The three lowest ³D° levels of H⁻, with the repulsion screened at κ = 0.03

Two electrons move in continuous space around a fixed nucleus of charge 1. In atomic units,
H = p₁²/2 + p₂²/2 − 1/r₁ − 1/r₂ + exp(−0.03r₁₂)/r₁₂.
The ³D° sector has L = 2, odd parity and antisymmetry in the positions of 1 and 2. It has no s orbitals, so its continuum starts at E∞ = −0.125, the 2p energy of H. Enclose its lowest levels E₁ ≤ E₂ ≤ E₃, relative to the binding energies Bₖ = E∞ − Eₖ, taking the bound on E₄ from a homotopy.

Bounds and the final ranges are rounded outwards (lower ends down, upper ends up), but Ritz values along the path to the nearest. Gaps, shortfalls and margins come from the printed numbers, unless stated otherwise.

The start. Dropping exp(−0.03r₁₂)/r₁₂ leaves the hydrogenic H(0), whose lowest ³D° levels are at least −0.180556 (2p3d), −0.156250 (2p4d), −0.145000 (2p5d), −0.138889 (2p6d), −0.135205 (2p7d), −0.132813 (2p8d), −0.131173 (2p9d), −0.130000 (2p10d), −0.129133 (2p11d), −0.128473 (2p12d) and −0.127959 (2p13d).

The homotopy. H(t) = H(0) + t × exp(−0.03r₁₂)/r₁₂ increases with t, so a lower bound on a level holds for all later t. Each step picks a t at which level j is still under the known bound ρ on level j + 1, and bounds level j by Temple's inequality, Eⱼ ≥ ⟨H⟩ − σ²/(ρ − ⟨H⟩), for a function of 179 terms with variance σ². It starts from H(0)'s level 8 less a small allowance, and rounds each bound down:
t | known | ⟨H(t)⟩ | σ² | new
0.445 | E₈ ≥ −0.130001 | −0.1300183 | 2.03e-10 | E₇ ≥ −0.130031
0.84 | E₇ ≥ −0.130031 | −0.1300677 | 9.64e-10 | E₆ ≥ −0.130094
1 | E₆ ≥ −0.130094 | −0.1307239 | 1.06e-9 | E₅ ≥ −0.130726
1 | E₅ ≥ −0.130726 | −0.1319287 | 1.36e-7 | E₄ ≥ −0.132042
So the index falls from 8 to 4, and that level's Ritz value at t = 1 is −0.132041.

The lowest Ritz values along the path, in the homotopy's space of 179 terms:
t | E₁ | E₂ | E₃ | E₄ | E₅
0 | −0.180556 | −0.156250 | −0.145000 | −0.138889 | −0.135204
0.25 | −0.163391 | −0.148187 | −0.140761 | −0.136460 | −0.133707
0.5 | −0.151266 | −0.142446 | −0.137626 | −0.134569 | −0.132481
0.75 | −0.143663 | −0.138621 | −0.135376 | −0.133122 | −0.131493
1 | −0.139456 | −0.136169 | −0.133796 | −0.132041 | −0.130724

Temple and Lehmann. Take the bound on E₄ as ρ = −0.132042. No level lies between E₃ and ρ, so (H − E₃)(H + 0.132042) ≥ 0. Any ψ with ⟨H⟩ < −0.132042 and variance σ² then gives E₃ ≥ ⟨H⟩ − σ²/(−0.132042 − ⟨H⟩). Temple's bound uses the third Rayleigh–Ritz function, and Lehmann's the function that maximizes the right-hand side, among
ψ = [Aw₂P(Ω) + Aw₁P(Ω − 2)] exp(−0.5r₁ − 0.1r₂) + Aw₂P(Ω − 2) exp(−0.75r₁ − 0.75r₂) − (1 ↔ 2),
where wⱼ = xⱼ + iyⱼ, A = w₁z₂ − z₁w₂, and each P(n) is any polynomial of degree n in r₁, r₂, r₁₂ (absent for n < 0). The table gives the Ritz upper bound, that function's variance, the two lower bounds, and the gap from Lehmann to Ritz.
Ω | terms | Ritz | σ² | Temple | Lehmann | gap/B₃ | seconds
1 | 4 | −0.0521 | 0.00178 | – | – | – | 0.05
2 | 12 | −0.1303 | 1.60e-4 | – | – | – | 0.2
3 | 28 | −0.1337 | 4.02e-6 | −0.1362 | −0.1348 | 0.13 | 0.4
4 | 55 | −0.133737 | 4.36e-6 | −0.1364 | −0.133813 | 0.0086 | 0.7
5 | 96 | −0.133789 | 2.07e-7 | −0.13391 | −0.133800 | 0.0013 | 2
6 | 154 | −0.1337952 | 7.53e-8 | −0.133839 | −0.1337963 | 1.3e-4 | 3
Up to Ω = 2 the Ritz value exceeds −0.132042, so no lower bound is given. Interval arithmetic certifies −0.1337963 ≤ E₃ ≤ −0.1337952, and the upper bound gives the scale B₃ ≈ 0.008795.

A certificate of 12 terms:
ψ = (1 − 0.3r₂ − 0.085r₁₂ + 0.013r₂² + 0.0037r₁r₂ + 0.0041r₂r₁₂ − 0.0037r₁r₁₂ − 0.00014r₂³ − 0.000086r₁r₂² − 0.000044r₂²r₁₂ + 0.000085r₁r₂r₁₂) Aw₂ exp(−0.5r₁ − 0.1r₂) + (−3.2r₂) Aw₂ exp(−0.75r₁ − 0.75r₂) − (1 ↔ 2)
has ⟨H⟩ ≈ −0.13383 and σ² ≈ 1.86e-6. Subtracting 1.86e-6/0.001788 gives E₃ ≥ −0.1349, which is 0.13 B₃ short of the upper bound. Refitting without each term in turn, with unrounded coefficients, multiplies the shortfall by 1.2, 1.9, 1.4, 2.2, 1.1, 1.4, 1.1, 2.4, 1.1, 1.4, 1.1, 1.1.

What mattered for E₃. With the space at Ω = 5 restricted in one way at a time, the unrounded bounds lie this far from the unrounded Ritz value at Ω = 6, in units of B₃:
restriction | terms | Ritz above | Lehmann below
full space | 96 | 6.9e-4 | 5.2e-4
without exp(−0.75r₁ − 0.75r₂) | 76 | 7.4e-4 | 0.0014
no r₁₂ in P | 41 | 0.0067 | 0.013
even powers of r₁₂ in P | 60 | 0.0019 | 0.0067
P linear in r₁₂ | 68 | 7.0e-4 | 7.8e-4
P quadratic in r₁₂ | 84 | 6.9e-4 | 5.4e-4
only the factor Aw₂ | 76 | 7.0e-4 | 9.9e-4

Level 2. The lower bound on E₃, rounded down, now serves as ρ = −0.1338, with
ψ = [Aw₂P(Ω) + Aw₁P(Ω − 2)] exp(−0.5r₁ − 0.13r₂) + Aw₂P(Ω − 2) exp(−0.75r₁ − 0.75r₂) − (1 ↔ 2).
Ω | terms | Ritz | σ² | Temple | Lehmann | gap/B₂ | seconds
1 | 4 | −0.130 | 1.98e-4 | – | – | – | 0.06
2 | 12 | −0.13575 | 1.60e-5 | −0.1440 | −0.1390 | 0.29 | 0.2
3 | 28 | −0.136165 | 2.85e-7 | −0.13629 | −0.136206 | 0.0037 | 0.4
4 | 55 | −0.1361663 | 3.05e-7 | −0.13630 | −0.1361724 | 5.5e-4 | 0.7
5 | 96 | −0.13616856 | 8.67e-9 | −0.1361723 | −0.1361697 | 1.0e-4 | 2
6 | 154 | −0.136168637 | 1.46e-9 | −0.13616926 | −0.13616885 | 1.9e-5 | 3
Up to Ω = 1 the Ritz value exceeds −0.1338, so no lower bound is given. So −0.13616885 ≤ E₂ ≤ −0.136168637, and the upper bound gives the scale B₂ ≈ 0.01117.

A certificate of 11 terms:
ψ = (1 − 0.116r₂ + 0.0934r₁₂ + 0.0139r₂² − 0.00922r₁r₂ − 0.00382r₂r₁₂ + 0.00904r₁r₁₂ − 0.000301r₂³ + 0.000228r₁r₂² + 0.0000356r₂²r₁₂ − 0.000224r₁r₂r₁₂) Aw₂ exp(−0.5r₁ − 0.13r₂) − (1 ↔ 2)
has ⟨H⟩ ≈ −0.1361577 and σ² ≈ 2.16e-7. Subtracting 2.16e-7/0.0023577 gives E₂ ≥ −0.136250, which is 0.0073 B₂ short of the upper bound. Refitted without each term in turn, the shortfall grows by factors of 4.3, 2.3, 4.2, 9.7, 4.5, 2.4, 4.4, 27, 2.8, 1.5, 2.7.

Uncertified moments of three trial functions for E₂, where a cusp is the mean logarithmic slope of ψ/A at contact:
function | Ritz, Ω = 2 | Lehmann, Ω = 2 | Ritz, Ω = 6
⟨r₁⟩ = ⟨r₂⟩ | 24.51 | 27.21 | 29.78
⟨r₁₂⟩ | 44.50 | 49.78 | 54.89
⟨1/r₁₂⟩ | 0.02945 | 0.02466 | 0.02304
cusp in r₁ (Kato's value: −0.5) | −0.5004 | −0.5005 | −0.5000

Level 1. The lower bound on E₂, rounded down, now serves as ρ = −0.13617, with
ψ = [Aw₂P(Ω) + Aw₁P(Ω − 2)] exp(−0.5r₁ − 0.17r₂) + Aw₂P(Ω − 2) exp(−0.75r₁ − 0.75r₂) − (1 ↔ 2).
Ω | terms | Ritz | σ² | Temple | Lehmann | gap/B₁ | seconds
0 | 1 | −0.134 | 2.08e-4 | – | – | – | 0.03
1 | 4 | −0.13869 | 1.98e-5 | −0.1466 | −0.1435 | 0.33 | 0.05
2 | 12 | −0.13938 | 3.66e-6 | −0.1406 | −0.13956 | 0.012 | 0.2
3 | 28 | −0.1394547 | 1.46e-7 | −0.139500 | −0.1394613 | 4.6e-4 | 0.4
4 | 55 | −0.13945587 | 2.04e-9 | −0.13945650 | −0.13945630 | 3.0e-5 | 0.8
5 | 96 | −0.1394558777 | 3.10e-10 | −0.139455973 | −0.139455938 | 4.2e-6 | 2
6 | 154 | −0.1394558781 | 4.08e-11 | −0.139455891 | −0.1394558860 | 5.5e-7 | 3
Up to Ω = 0 the Ritz value exceeds −0.13617, so no lower bound is given. At Ω = 2, by the unrounded values, Lehmann gives up about 9.1e-5 in ⟨H⟩ to cut σ² from 3.66e-6 to 8.20e-7. So −0.1394558860 ≤ E₁ ≤ −0.1394558781, and the upper bound gives the scale B₁ ≈ 0.01446.

A certificate of 10 terms:
ψ = (1 + 0.0866r₂ + 0.139r₁₂ − 0.0162r₁r₂ − 0.0021r₁² + 0.0165r₁r₁₂ + 0.0007r₂³ − 0.000163r₁r₂² + 0.000154r₁r₂r₁₂) Aw₂ exp(−0.5r₁ − 0.17r₂) + (−0.0167r₁) Aw₁ exp(−0.5r₁ − 0.17r₂) − (1 ↔ 2)
has ⟨H⟩ ≈ −0.1394413 and σ² ≈ 1.05e-7. Subtracting 1.05e-7/0.0032713 gives E₁ ≥ −0.139474, which is 0.0013 B₁ short of the upper bound. Refitted without each term in turn, the shortfall grows by factors of 4.1, 2.3, 25, 3.5, 1.4, 3.8, 130, 1.1, 1.1, 1.3.

Where the slack in E₁ is. By quadrature, each range of the larger distance holds these shares of the Ritz function's probability and variance:
max(r₁, r₂) | probability at Ω = 5 | σ² at Ω = 2 | σ² at Ω = 5
below 2 | < 0.1% | 5.4% | 6.2%
2 to 9 | 0.1% | 68.9% | 32.0%
9 to 40 | 65.7% | 21.3% | 51.4%
40 to 90 | 34.2% | 4.4% | 10.3%
above 90 | < 0.1% | < 0.1% | 0.1%

What the starting level buys:
start at t = 0 | steps in t | E₄ ≥ | margin over E₃'s upper bound, in B₃
E₄ ≥ −0.138889 | none | −0.138889 | too low
E₅ ≥ −0.135205 | 0.405 | −0.135252 | too low
E₆ ≥ −0.132813 | 0.42, 0.795 | −0.132938 | 0.097
E₇ ≥ −0.131173 | 0.435, 0.825, 1 | −0.132043 | 0.20
E₈ ≥ −0.130001 | 0.445, 0.84, 1, 1 | −0.132042 | 0.20
E₉ ≥ −0.129133 | 0.455, 0.855, 1, 1, 1 | −0.132042 | 0.20
E₁₀ ≥ −0.128473 | 0.455, 0.86, 1, 1, 1, 1 | −0.132042 | 0.20
E₁₁ ≥ −0.127959 | 0.46, 0.865, 1, 1, 1, 1, 1 | −0.132042 | 0.20

What follows. One unit of energy is about 27.211 eV, and the approximate values come from the lower ends. The last 2 columns show how far each lower bound falls short of the best upper one, divided by that level's scale.
k | Bₖ | ≈ Bₖ in eV | H(0) | Lehmann
1 | 0.0144558781 to 0.0144558860 | 0.393 | 2.8 | 5.5e-7
2 | 0.011168637 to 0.011168850 | 0.304 | 1.8 | 1.9e-5
3 | 0.0087952 to 0.0087963 | 0.239 | 1.3 | 1.3e-4
The fourth ³D° level is bound by at most 0.0071.